Sobolev-type inequalities for an octic potential in three dimensions

(a) A particle in three dimensions has H = −∇² + V with V = 4r⁸ + r⁶/2 + 2r² (ħ²/2m = 1). E₀ is its lowest energy with angular momentum ℓ = 3. Bound E₀ from below by integrals over the classically allowed region.
(b) As in (a), with V = 4r⁸ + r⁶/2 + 9r².

Bounds are rounded outwards (lower ones down, upper ones up), and integrals are rounded up. Gaps and percentages come from the rounded numbers as printed.

(a) Writing ψ = r³Yf(r), with Y a spherical harmonic, makes f a radial function in 9 dimensions, with ∇²f = f″ + 8f′/r and weight r⁸.

On the line, a well −v binds with energy at most κ², where κ^(2p − 1) = Cₚ∫vᵖ, C₁ = 1/2, C₂ = 3/16 and C₃ = 5/36 (Keller's sharp form of Sobolev's inequality). In the variable ln r, H ≥ μ says that the well r²(μ − V) binds with κ ≤ 7/2. V increases, so for μ = V(R) it is enough that Cₚ∫r^(2p − 1)(μ − V)ᵖ dr over (0, R) is at most (7/2)^(2p − 1).

With r = Rs, μ − V = a(1 − s⁸) + b(1 − s⁶) + k(1 − s²), where a = 4R⁸, b = R⁶/2 and k = 2R². Let Iₚ = ∫r^(2p − 1)(μ − V)ᵖ over (0, R).

I₁ = R²(2a/5 + 3b/8 + k/4) = 8R¹⁰/5 + 3R⁸/16 + R⁴/2. At R = 1.13, with each term rounded up, that is at most 5.432 + 0.499 + 0.816 = 6.747, within the allowed 7, so E₀ ≥ 4·1.13⁸ + (1/2)·1.13⁶ + 2·1.13² > 14.22.

I₂ = R⁴(2a²/15 + 11ab/45 + ak/7 + 9b²/80 + 2bk/15 + k²/24) = 32R²⁰/15 + 22R¹⁸/45 + 9R¹⁶/320 + 8R¹⁴/7 + 2R¹²/15 + R⁸/6. At R = 1.245, with each term rounded up, that is at most 170.8 + 25.3 + 1 + 24.6 + 1.9 + 1 = 224.6, within the allowed 686/3, so E₀ ≥ 4·1.245⁸ + (1/2)·1.245⁶ + 2·1.245² > 28.05.

I₃ = R⁶(64a³/1155 + 58a²b/385 + 51a²k/616 + 187ab²/1365 + 67abk/440 + 37ak²/840 + b³/24 + 59b²k/840 + 23bk²/560 + k³/120) = 4096R³⁰/1155 + 464R²⁸/385 + 187R²⁶/1365 + 39245R²⁴/14784 + 67R²²/110 + 59R²⁰/1680 + 74R¹⁸/105 + 23R¹⁶/280 + R¹²/15. At R = 1.245, with each term rounded up, that is at most 2541 + 557 + 41 + 511 + 76 + 3 + 37 + 3 + 1 = 3770, within the allowed 151263/40, so E₀ ≥ 4·1.245⁸ + (1/2)·1.245⁶ + 2·1.245² > 28.05.

Upper bound. The mean energy of any trial state is at least E₀. The state f = e^(−ar²/2) has ⟨rⁿ⁺²⟩/⟨rⁿ⟩ = (n + 9)/(2a), and kinetic energy 9a/2. So ⟨H⟩ = 9a/2 + 19305/(4a⁴) + 1287/(16a³) + 9/a, which has a minimum near a = 5.47, and a = 6 gives E₀ ≤ 27 + 715/192 + 143/384 + 3/2 = 12517/384 < 32.60.

A more flexible state does better. Take f = (1 + 9r²)φ with φ = e^(−15r²/4), so that f′/φ = 21r/2 − 135r³/2. Averaging over the normalized φ², ⟨rⁿ⁺²⟩/⟨rⁿ⟩ = (n + 9)/15, so ⟨r²⟩ = 3/5, ⟨r⁴⟩ = 11/25, ⟨r⁶⟩ = 143/375, ⟨r⁸⟩ = 143/375, ⟨r¹⁰⟩ = 2431/5625 and ⟨r¹²⟩ = 46189/84375. Then
  norm = ⟨81r⁴ + 18r² + 1⟩ = 891/25 + 54/5 + 1 = 1186/25
  kinetic = ⟨18225r⁶/4 − 2835r⁴/2 + 441r²/4⟩ = 34749/20 − 6237/10 + 1323/20 = 11799/10
  potential = ⟨324r¹² + 225r¹⁰/2 + 13r⁸ + 325r⁶/2 + 36r⁴ + 2r²⟩ = 554268/3125 + 2431/50 + 1859/375 + 1859/30 + 396/25 + 6/5 = 968593/3125
and E₀ ≤ (11799/10 + 968593/3125)/(1186/25) < 31.41.

So 28.05 ≤ E₀ ≤ 31.41, a gap of 11% of the height above the bottom of the well. Numerically (uncertified) E₀ ≈ 31.046. On the same scale the lower bounds 14.22, 28.05 and 28.05 miss it by 54%, 9.7% and 9.7%, and the upper bounds 32.60 and 31.41 by 5.0% and 1.2%.

(b) With r = Rs, μ − V = a(1 − s⁸) + b(1 − s⁶) + k(1 − s²), where a = 4R⁸, b = R⁶/2 and k = 9R².

I₁ = R²(2a/5 + 3b/8 + k/4) = 8R¹⁰/5 + 3R⁸/16 + 9R⁴/4. At R = 1.08, with each term rounded up, that is at most 3.455 + 0.348 + 3.062 = 6.865, within the allowed 7, so E₀ ≥ 4·1.08⁸ + (1/2)·1.08⁶ + 9·1.08² > 18.6.

I₂ = R⁴(2a²/15 + 11ab/45 + ak/7 + 9b²/80 + 2bk/15 + k²/24) = 32R²⁰/15 + 22R¹⁸/45 + 9R¹⁶/320 + 36R¹⁴/7 + 3R¹²/5 + 27R⁸/8. At R = 1.215, with each term rounded up, that is at most 104.9 + 16.3 + 0.7 + 78.6 + 6.3 + 16.1 = 222.9, within the allowed 686/3, so E₀ ≥ 4·1.215⁸ + (1/2)·1.215⁶ + 9·1.215² > 33.8.

I₃ = R⁶(64a³/1155 + 58a²b/385 + 51a²k/616 + 187ab²/1365 + 67abk/440 + 37ak²/840 + b³/24 + 59b²k/840 + 23bk²/560 + k³/120) = 4096R³⁰/1155 + 464R²⁸/385 + 187R²⁶/1365 + 176333R²⁴/14784 + 603R²²/220 + 177R²⁰/1120 + 999R¹⁸/70 + 1863R¹⁶/1120 + 243R¹²/40. At R = 1.215, with each term rounded up, that is at most 1222 + 282 + 22 + 1278 + 199 + 8 + 476 + 38 + 63 = 3588, within the allowed 151263/40, so E₀ ≥ 4·1.215⁸ + (1/2)·1.215⁶ + 9·1.215² > 33.8.

Upper bound. The state f = e^(−ar²/2) has ⟨rⁿ⁺²⟩/⟨rⁿ⟩ = (n + 9)/(2a), and kinetic energy 9a/2. So ⟨H⟩ = 9a/2 + 19305/(4a⁴) + 1287/(16a³) + 81/(2a), which has a minimum near a = 5.76, and a = 6 gives E₀ ≤ 27 + 715/192 + 143/384 + 27/4 = 14533/384 < 37.9.

A more flexible state does better. Take f = (1 + 5r²)φ with φ = e^(−15r²/4), so that f′/φ = 5r/2 − 75r³/2. Averaging over the normalized φ², ⟨rⁿ⁺²⟩/⟨rⁿ⟩ = (n + 9)/15, so ⟨r²⟩ = 3/5, ⟨r⁴⟩ = 11/25, ⟨r⁶⟩ = 143/375, ⟨r⁸⟩ = 143/375, ⟨r¹⁰⟩ = 2431/5625 and ⟨r¹²⟩ = 46189/84375. Then
  norm = ⟨25r⁴ + 10r² + 1⟩ = 11 + 6 + 1 = 18
  kinetic = ⟨5625r⁶/4 − 375r⁴/2 + 25r²/4⟩ = 2145/4 − 165/2 + 15/4 = 915/2
  potential = ⟨100r¹² + 105r¹⁰/2 + 9r⁸ + 451r⁶/2 + 90r⁴ + 9r²⟩ = 184756/3375 + 17017/750 + 429/125 + 64493/750 + 198/5 + 27/5 = 715009/3375
and E₀ ≤ (915/2 + 715009/3375)/18 < 37.2.

So 33.8 ≤ E₀ ≤ 37.2, a gap of 9.2% of the height above the bottom of the well. Numerically (uncertified) E₀ ≈ 37.00. On the same scale the lower bounds 18.6, 33.8 and 33.8 miss it by 50%, 8.6% and 8.6%, and the upper bounds 37.9 and 37.2 by 2.4% and 0.54%.